An electron and a repulsive charge in a hard sphere with a square-planar field and a magnetic field

In atomic units and without spin, H = ½(p + A)² + 1/r + 0.04(x⁴ − 6x²y² + y⁴), with A = 0.2(−y, x, 0), in the continuum ball r < 3, with ψ = 0 at its wall. Enclose E, the lowest level with L_z ≡ 3 mod 4 and even parity in z. Levels are counted within that sector.

Bounds are rounded outwards (lower ones and floors down, upper ones up). Gaps come from the printed numbers.

Split off U = 0.04(x⁴ − 6x²y² + y⁴) + 0.02(x² + y²), which is at least −3.24 in the ball. The rest, including 0.2L_z, separates, and local energies bound its first levels:
level | orbital (m) | at least | with U = −3.24
1 | 2p (−1) | 1.520 | −1.720
2 | 4f (−1) | 3.014 | −0.226
3 | 4f (3) | 3.814 | 0.574
4 | 3p (−1) | 3.883 | 0.643
5 | 6h (−5) | 4.324 | 1.084
6 | 6h (−1) | 5.124 | 1.884
7 | 6h (3) | 5.924 | 2.684
8 | 5f (−1) | 6.444 | 3.204
9 | 8k (−5) | 6.987 | 3.747

Try f = r(3 − r)Y(1, −1), where Y(ℓ, m) are normalized spherical harmonics with Condon–Shortley signs.
  (x⁴ − 6x²y² + y⁴)Y(1, −1) = r⁴[−(8√210/315)Y(3, 3) + (4√2310/3465)Y(5, 3) + (4√462/231)Y(5, −5)], and ⟨r⁴⟩ = 189/11.
  (x² + y²)Y(1, −1) = r²[(4/5)Y(1, −1) − (2√14/35)Y(3, −1)], and ⟨r²⟩ = 15/4.
With ⟨½p²⟩ = 7/6 and ⟨1/r⟩ = 7/12, E ≤ 7/6 + 7/12 − 0.2 + 0.06 ≤ 1.610, and the variance is 0.5859. Temple's bound E ≥ ⟨H⟩ − variance/(ρ − ⟨H⟩) needs a floor ρ under level 2 but above ⟨H⟩, and −0.226 is too low.

To raise it, replace U by sU − 3.24(1 − s), so that every level rises with s. A floor ρ for one level then stays valid at larger s. There, each negative root of (H − ρ)v = μ(H − ρ)²v in a basis gives a floor ρ + 1/μ for one of the levels below (Lehmann). With 168 polynomials, and each s chosen beforehand from their Ritz values:
s | floor used | new floors, from level 1 | seconds, given the matrices
0.15 | 3.747 for level 9 | −1.227, 0.265, 1.057, 1.147, 1.587, 2.375, 3.180, 3.695 | 0.01
0.25 | 3.695 for level 8 | −0.900, 0.590, 1.368, 1.490, 1.926, 2.701, 3.510 | 0.009
0.45 | 3.510 for level 7 | −0.249, 1.235, 1.981, 2.175, 2.612, 3.346 | 0.009
0.65 | 3.346 for level 6 | 0.395, 1.872, 2.590, 2.854, 3.303 | 0.009
0.75 | 3.303 for level 5 | 0.716, 2.188, 2.894, 3.189 | 0.008
0.8 | 3.189 for level 4 | 0.875, 2.345, 3.046 | 0.009
1 | 3.046 for level 3 | 1.510, 2.970 | 0.008
With ρ = 2.970 as the floor for level 2, the single function f gives about 1.6100 − 0.5859/1.36, so E ≥ 1.17. Four orthogonal functions, each normalized, do better:
function | row of H | row of H² | coefficient
r(3 − r)Y(1, −1) | 1.6100, −0.3168, 0.3345, 0 | 3.178, −2.114, 2.553, 1.206 | 30
r³(3 − r)Y(3, 3) | −0.3168, 4.2062, 0, 0 | −2.114, 22.845, −0.394, −0.213 | 2
r⁵(3 − r)Y(5, −5) | 0.3345, 0, 5.3612, 2.7204 | 2.553, −0.394, 50.781, 98.786 | −4
r⁵(3 − r)(r − 39/16)Y(5, −5) | 0, 0, 2.7204, 12.3788 | 1.206, −0.213, 98.786, 344.561 | 1
That mixture has ⟨H⟩ ≈ 1423.9236/921 ≈ 1.5461, ⟨H²⟩ ≈ 2529.761/921 ≈ 2.747 and variance 0.357, so 1.29 ≤ E ≤ 1.55.

Lehmann's lower bound is Temple's for the best mixture. Here it and Ritz's upper bound use polynomials in r, x, y and z that vanish at the wall, and Δ ≈ 1.46 is the distance to level 2.
degree | functions | Lehmann from 2.970 | Ritz | gap/Δ | seconds, given the matrices
2 | 1 | 1.17 | 1.62 | 0.31 | 0.003
3 | 2 | 1.35 | 1.61 | 0.18 | 0.003
4 | 5 | 1.463 | 1.546 | 0.057 | 0.003
5 | 8 | 1.491 | 1.545 | 0.037 | 0.003
6 | 14 | 1.497 | 1.519 | 0.015 | 0.003
8 | 30 | 1.5085 | 1.5112 | 0.0018 | 0.004
10 | 55 | 1.51037 | 1.51069 | 2.2e-4 | 0.005
12 | 91 | 1.510517 | 1.510545 | 1.9e-5 | 0.008
15 | 168 | 1.5105405 | 1.5105421 | 1.1e-6 | 0.02
The first floor, −0.226, is below E itself.

The best function has ⟨x⁴ − 6x²y² + y⁴⟩ ≈ −3.54 (f has 0) and ⟨x² + y²⟩ ≈ 3.03 (f has 3.00), and its largest weights are 0.9735 on Y(1, −1), 0.0144 on Y(3, 3), 0.0113 on Y(5, −5), 4.3e-4 on Y(3, −1) and 1.3e-4 on Y(5, 3) (uncertified).

Scaling the applied fields:
factor | steps in s | level 2's floor before | after | lower | upper
0.1 | 1 | 2.870 | 3.191 | 1.70033 | 1.70034
0.3 | 2 | 2.182 | 3.144 | 1.65913 | 1.65914
0.7 | 5 | 0.806 | 2.938 | 1.57497 | 1.57498
1 | 7 | −0.226 | 2.970 | 1.51054 | 1.51055
1.3 | 8 | −1.258 | 2.078 | 1.44376 | 1.44380